Casimir bounds for Fe₈ as a sulfide-bridged trigonal prism with both ends capped

Sites 1, 8 are Fe²⁺ (s = 2); sites 2…7 are Fe³⁺ (s = 5/2). H = Σ J Sᵢ·Sⱼ over 15 bonds (model values, cm⁻¹):
J = 400 on 2–5, 3–6, 4–7
J = 250 on 1–2, 1–3, 1–4, 2–3, 2–4, 3–4, 5–6, 5–7, 5–8, 6–7, 6–8, 7–8
Bound E₀, the lowest of its 1,166,400 energies, by splitting H into solvable pieces.

Bounds are rounded outwards (lower ones down, upper ones up). Gaps, the slack and its shares come from the printed numbers.

If H is a sum of pieces, E₀ is at least the sum of their lowest eigenvalues. S(A) sums the spins on the sites A, so S(A)² = Σ s(s+1) + 2Σ Sᵢ·Sⱼ. Two such spins of sizes a and b, coupled to c (written a ⊗ b → c), have S(A)·S(B) = [c(c+1) − a(a+1) − b(b+1)]/2. Images are under the 12 symmetries generated by (3 4)(6 7), (2 3)(5 6) and (1 8)(2 5)(3 6)(4 7).

Minimizing each bond, E₀ ≥ −6×250×2×(5/2 + 1) − 6×250×(5/2)×(5/2 + 1) − 3×400×(5/2)×(5/2 + 1) = −34125. That would need S₂·S(1,3,4,5) = −7 − 3×8.75 = −33.25, below its minimum −26.25.

A star is a site with some of its neighbours. A linear program shares the couplings among stars:
  125 S₂·S(1,3,4,5) ≥ −125×(5/2)×(19/2 + 1) = −3281.25 [6 images]
  50 S₁·S(2,3,4) ≥ −50×2×(15/2 + 1) = −850; likewise S₈·S(5,6,7)
  75 S₂·S(1,5) ≥ −75×(5/2)×(9/2 + 1) = −1031.25; likewise S₃·S(1,6), S₄·S(1,7), S₅·S(2,8), S₆·S(3,8) and S₇·S(4,8)
Pairs in several pieces get their full J: 125 + 75 + 50 = 250 on 1–2; 2×125 = 250 on 2–3; 2×125 + 2×75 = 400 on 2–5 (and pairs equivalent by symmetry). So E₀ ≥ −6×3281.25 − 2×850 − 6×1031.25 = −27575. No weights do better: ⟨Sᵢ·Sⱼ⟩ = −17/3 on 1–2, 1–3, 1–4, 5–8, 6–8, 7–8; −6.25 on 2–3, 2–4, 3–4, 5–6, 5–7, 6–7; −97/12 on 2–5, 3–6, 4–7 obeys all such inequalities at this energy. But it makes S(1,2,3,4)² = 32.25 + 2×(−3×17/3 − 3×6.25) = −39.25, below its minimum 0.75.

Adding triangles and tetrahedra:
  125 S(1,2,3,4)² ≥ 125×(1/2)×(3/2) = 93.75; likewise S(5,6,7,8)²
  400 S₂·S₅ ≥ −400×(5/2)×(5/2 + 1) = −3500; likewise S₃·S₆ and S₄·S₇
Subtract the squares' s(s+1) terms, 250×6 + 750×8.75 = 8062.5. So E₀ ≥ 2×93.75 − 3×3500 − 8062.5 = −18375. Bicliques such as S(1,2)·S(3,4) gain nothing.

S(A)², S(B)² and S(A)·S(B) commute, so mixed pieces are solvable too, bonded or not:
  80 S₂·S(1,3,4,5) + 18 S(1,3,4,5)² is least at 5/2 ⊗ 11/2 → 3: 80×(−16.25) + 18×35.75 = −656.5 [6 images]
  −38 S₁·S(5,6,7) + 12 S(5,6,7)² is least at 2 ⊗ 5/2 → 9/2: −38×5 + 12×8.75 = −85 [2 images]
  38 S(1,8)·S(2,5) + 120 S(2,5)² is least at 4 ⊗ 0 → 4: 38×0 + 120×0 = 0 [3 images]
  −36 S₂·S(6,7,8) + 15 S(6,7,8)² is least at 5/2 ⊗ 3 → 11/2: −36×7.5 + 15×12 = −90 [6 images]
Pairs in several pieces get their full J: 80 + 38 + 2×36 + 2×30 = 250 on 1–2; 38 + 36 − 36 − 38 = 0 on 1–5; 2×80 + 36 + 30 + 24 = 250 on 2–3; 240 + 2×80 = 400 on 2–5; 2×36 − 2×36 = 0 on 2–6 (and pairs equivalent by symmetry). Subtract the squares' s(s+1) terms, 1296×8.75 + 198×6 = 12528. So E₀ ≥ −6×656.5 − 2×85 − 6×90 − 12528 = −17177.

Any state's mean energy bounds E₀ from above. A collinear state with 3, 4, 5, 8 down frustrates 1–2, 3–4, 5–8, 6–7 and gives −3×2500 − 4×1562.5 − 4×1250 + 2×1250 + 2×1562.5 = −13125. In a coupled state Sᵢ acts as gᵢS(A) (projection theorem), with g = 1 at first. Joining A to B adds the energy K times the product S(A)·S(B), where K = Σ J gᵢgⱼ over the bonds between them:
  Align S(1,7) to 9/2: g = 4/9 for s = 2 and 5/9 for s = 5/2.
  Align S(2,6) to 5: g = 1/2.
  Align S(3,5) to 5: g = 1/2.
  Align S(4,8) to 9/2: g = 4/9 for s = 2 and 5/9 for s = 5/2.
  S(1,7) with S(4,8), 9/2 ⊗ 9/2 → 0: product (0 − 24.75 − 24.75)/2 = −24.75, K = 2×250×(4/9)×(5/9) + 400×(5/9)×(5/9) = 20000/81, energy −55000/9.
  S(2,6) with S(3,5), 5 ⊗ 5 → 0: product (0 − 30 − 30)/2 = −30, K = 2×250×(1/2)×(1/2) + 2×400×(1/2)×(1/2) = 325, energy −9750.
So E₀ ≤ −55000/9 − 9750 = −142750/9, with S = 0.

method | certified E₀ | relative gap to −16187
15 bonds | ≥ −34125 | 111%
+ 74 stars | ≥ −27575 | 70%
+ 10 triangles and tetrahedra | ≥ −18375 | 14%
+ 9 bicliques | ≥ −18375 | 14%
17 pieces as above | ≥ −17177 | 6.1%
best mixed pieces found (0.1 s) | ≥ −17171 | 6.1%
SDP, ⟨O†O⟩ ≥ 0 for O linear in the spins (6 moments, <0.1 s) | ≥ −18563 | 15%
SDP, O quadratic (59 moments, 0.1 s) | ≥ −16559 | 2.3%
collinear | ≤ −13125 | 19%
coupled | ≤ −15861 | 2.0%
matrix-product state (80 multiplets kept, S = 1, 3 s) | ≤ −16187 | 0

Uncertified ⟨Sᵢ·Sⱼ⟩, averaged over images, in the matrix-product state (coupled state in brackets): −1.85 (−2.04) on 1–2, −2.67 (−2.50) on 2–3, −7.84 (−7.55) on 2–5. The last split's slack, −16187 + 17177 = 990, divides among its pieces by how far their means in that state (from unrounded correlations) exceed their minima:
piece | mean | minimum | share with images
38 S(1,8)·S(2,5) + 120 S(2,5)² | 197 | 0 | 60%
80 S₂·S(1,3,4,5) + 18 S(1,3,4,5)² | −624.6 | −656.5 | 19%
−36 S₂·S(6,7,8) + 15 S(6,7,8)² | −65 | −90 | 15%
−38 S₁·S(5,6,7) + 12 S(5,6,7)² | −58 | −85 | 5%
Rounding makes the shares total 99%.